Two-sided bounds for a Dirac particle in the soft-core Coulomb potential

In the continuum in two dimensions (ħ = c = 1, unit mass), the radial Dirac equations are G′ + κG/r = (1 + E − V)F and F′ − κF/r = (1 − E + V)G, with V = −2/√(r² + 1). Bound the lowest level above −1 for κ = −1/2, κ = −3/2 and κ = 1/2. Errors are relative to the binding energy 1 − E.

Bounds are rounded outwards (lower ones down, upper ones up). Errors come from the printed numbers.

Eliminating F shows that Q = ∫[(G′ + κG/r)²/(1 + E − V) + (1 − E + V)G²] dr vanishes on an eigenfunction. Its denominator is positive for E > −1, as V ≤ 0. Completing the square with any guess y(r) for −F/G gives Q ≥ ∫(1 + y²)(L − E)G² dr, where L = V + (1 − y² + y′ − 2κy/r)/(1 + y²). So E ≥ inf L. Since Q falls as E rises, any G with Q < 0 at a trial energy under 1 puts a level below it (Talman's minimax). Averages are taken in G². From a simple start, and with coefficients from convex optimization, each step adds the term that does best and can be rounded and proved in interval arithmetic, with near ties going to the shorter formula. A few of the others, picked by rank, are compared with it, using unrounded and uncertified optima. The tables give L at a few radii, the lower bound's error, and the time to round and prove it. Errors are measured from the middle of a validated node count's interval.

Take κ = −1/2.
1. With y = 0.3, L = V + (0.91 + 0.3/r)/1.09 ≥ −0.43, tightest at r ≈ 0.60.
2. Adding r/√(4 + r²) removes 95% of the error. That gain would be 94% as large with e^(−0.5r) and 51% with 1/(5 + r). With y = 0.03 + 0.811r/√(4 + r²), y′ + y/r = 0.03/r + 0.811(8 + r²)/(4 + r²)^(3/2) and L ≥ −0.104, tightest at r ≈ 0.49 and 2.2.
3. Adding r/(1 + r²) removes 85% of the error. That gain would be 95% as large with r/√(1 + r²) and 33% with r/√(25 + r²). The constant drops out. With y = 0.797r/√(4 + r²) + 0.058r/(1 + r²), y′ + y/r = 0.797(8 + r²)/(4 + r²)^(3/2) + 0.116/(1 + r²)² and L ≥ −0.0907, tightest at r ≈ 0.53 and 1.6.
A node count gives −0.0882685 < E < −0.0882684.
step | L(0.1) | L(0.46) | L(1) | L(1.8) | L(3) | error | time
1 | 1.60 | −0.38 | −0.30 | 0.02 | 0.29 | 31% | 10 ms
2 | 0.104 | −0.103 | −0.090 | −0.100 | −0.093 | 1.4% | 80 ms
3 | −0.0874 | −0.0905 | −0.0891 | −0.0902 | −0.0672 | 0.22% | 0.2 s
G = √r e^(−0.85r) has ⟨V⟩ ≈ −1.38501 and ⟨0.85²/(0.938 − V)⟩ ≈ 0.32197, whose sum is below −1.062, so E ≤ −0.062 (2.4%). G = √r e^(−1.15√(r² + 0.64)) has ⟨V⟩ ≈ −1.42608332 and ⟨(1.15r/√(0.64 + r²))²/(0.91181 − V)⟩ ≈ 0.33789107, whose sum is below −1.08819, so E ≤ −0.08819 (0.0072%). The Schrödinger equation gives about −0.07874, rest mass included, which these bounds exclude even without the node count.

Take κ = −3/2.
1. With y = 0.4, L = V + (0.84 + 1.2/r)/1.16 ≥ 0.299, tightest at r ≈ 1.3.
2. Adding r/√(4 + r²) removes 95% of the error. That gain would be 95% as large with r/(0.25 + r²). With y = 0.08 + 0.493r/√(4 + r²), y′ + 3y/r = 0.24/r + 0.493(16 + 3r²)/(4 + r²)^(3/2) and L ≥ 0.4086, tightest at r ≈ 1.0 and 2.9.
3. Adding r e^(−5r) removes 64% of the error. That gain would be 92% as large with r/(0.04 + r²). With y = 0.073 + 0.4965r/√(4 + r²) − 0.6r e^(−5r), y′ + 3y/r = 0.219/r + 0.4965(16 + 3r²)/(4 + r²)^(3/2) + (3r − 2.4)e^(−5r) and L ≥ 0.4126, tightest at r ≈ 1.1 and 2.8.
A node count gives 0.4148655 < E < 0.4148656.
step | L(0.5) | L(1.1) | L(2) | L(3.1) | L(5) | error | time
1 | 1.004 | 0.319 | 0.347 | 0.444 | 0.539 | 20% | 20 ms
2 | 0.5025 | 0.4088 | 0.4119 | 0.4093 | 0.4192 | 1.1% | 80 ms
3 | 0.4327 | 0.4127 | 0.4145 | 0.4129 | 0.4232 | 0.39% | 0.2 s
G = r^(3/2) e^(−0.93r) has ⟨V⟩ ≈ −0.953864 and ⟨0.93²/(1.4184 − V)⟩ ≈ 0.372244, whose sum is below −0.5816, so E ≤ 0.4184 (0.60%). G = r^(3/2) e^(−1.04√(r² + 0.64)) has ⟨V⟩ ≈ −0.96630819 and ⟨(1.04r/√(0.64 + r²))²/(1.41494 − V)⟩ ≈ 0.38124765, whose sum is below −0.58506, so E ≤ 0.41494 (0.013%).

Take κ = 1/2.
1. With y = −0.62/r + 0.3, y′ − y/r = 1.24/r² − 0.3/r and L ≥ 0.206, tightest at r ≈ 1.4.
2. Adding e^(−0.5r) removes 98% of the error. That gain would be 98% as large with r e^(−0.2r). With y = −0.601/r + 0.539 − 0.5344e^(−0.5r), y′ − y/r = 1.202/r² − 0.539/r + 0.2672(2 + r)e^(−0.5r)/r and L ≥ 0.3262, tightest at r ≈ 1.1 and 3.3.
3. Adding r/(25 + r²) removes 89% of the error. That gain would be 83% as large with r e^(−r). With y = −0.5976/r + 0.71 − 0.7327e^(−0.5r) − 1.4574r/(25 + r²), y′ − y/r = 1.1952/r² − 0.71/r + 0.36635(2 + r)e^(−0.5r)/r + 2.9148r²/(25 + r²)² and L ≥ 0.32876, tightest at r ≈ 1.1 and 2.8.
A node count gives 0.329081 < E < 0.329082.
step | L(0.2) | L(0.83) | L(1.6) | L(2.8) | L(5) | error | time
1 | 0.602 | 0.327 | 0.219 | 0.366 | 0.538 | 18% | 80 ms
2 | 0.3394 | 0.3282 | 0.3287 | 0.3269 | 0.3358 | 0.43% | 0.2 s
3 | 0.32931 | 0.32923 | 0.32904 | 0.32877 | 0.33007 | 0.048% | 0.3 s
G = r^(3/2) e^(−r) has ⟨V⟩ ≈ −1.000954 and ⟨(2/r − 1)²/(1.3342 − V)⟩ ≈ 0.335076, whose sum is below −0.6658, so E ≤ 0.3342 (0.76%). G = r^(3/2) e^(−1.17√(r² + 0.64)) has ⟨V⟩ ≈ −1.0335328 and ⟨(2/r − 1.17r/√(0.64 + r²))²/(1.32936 − V)⟩ ≈ 0.3628867, whose sum is below −0.67064, so E ≤ 0.32936 (0.042%).

Without the node counts, the best bounds above put E(−3/2) − E(−1/2) between 0.5007 and 0.5057, and E(1/2) − E(−3/2) between −0.0862 and −0.0832, which fixes the sign of this spin–orbit splitting.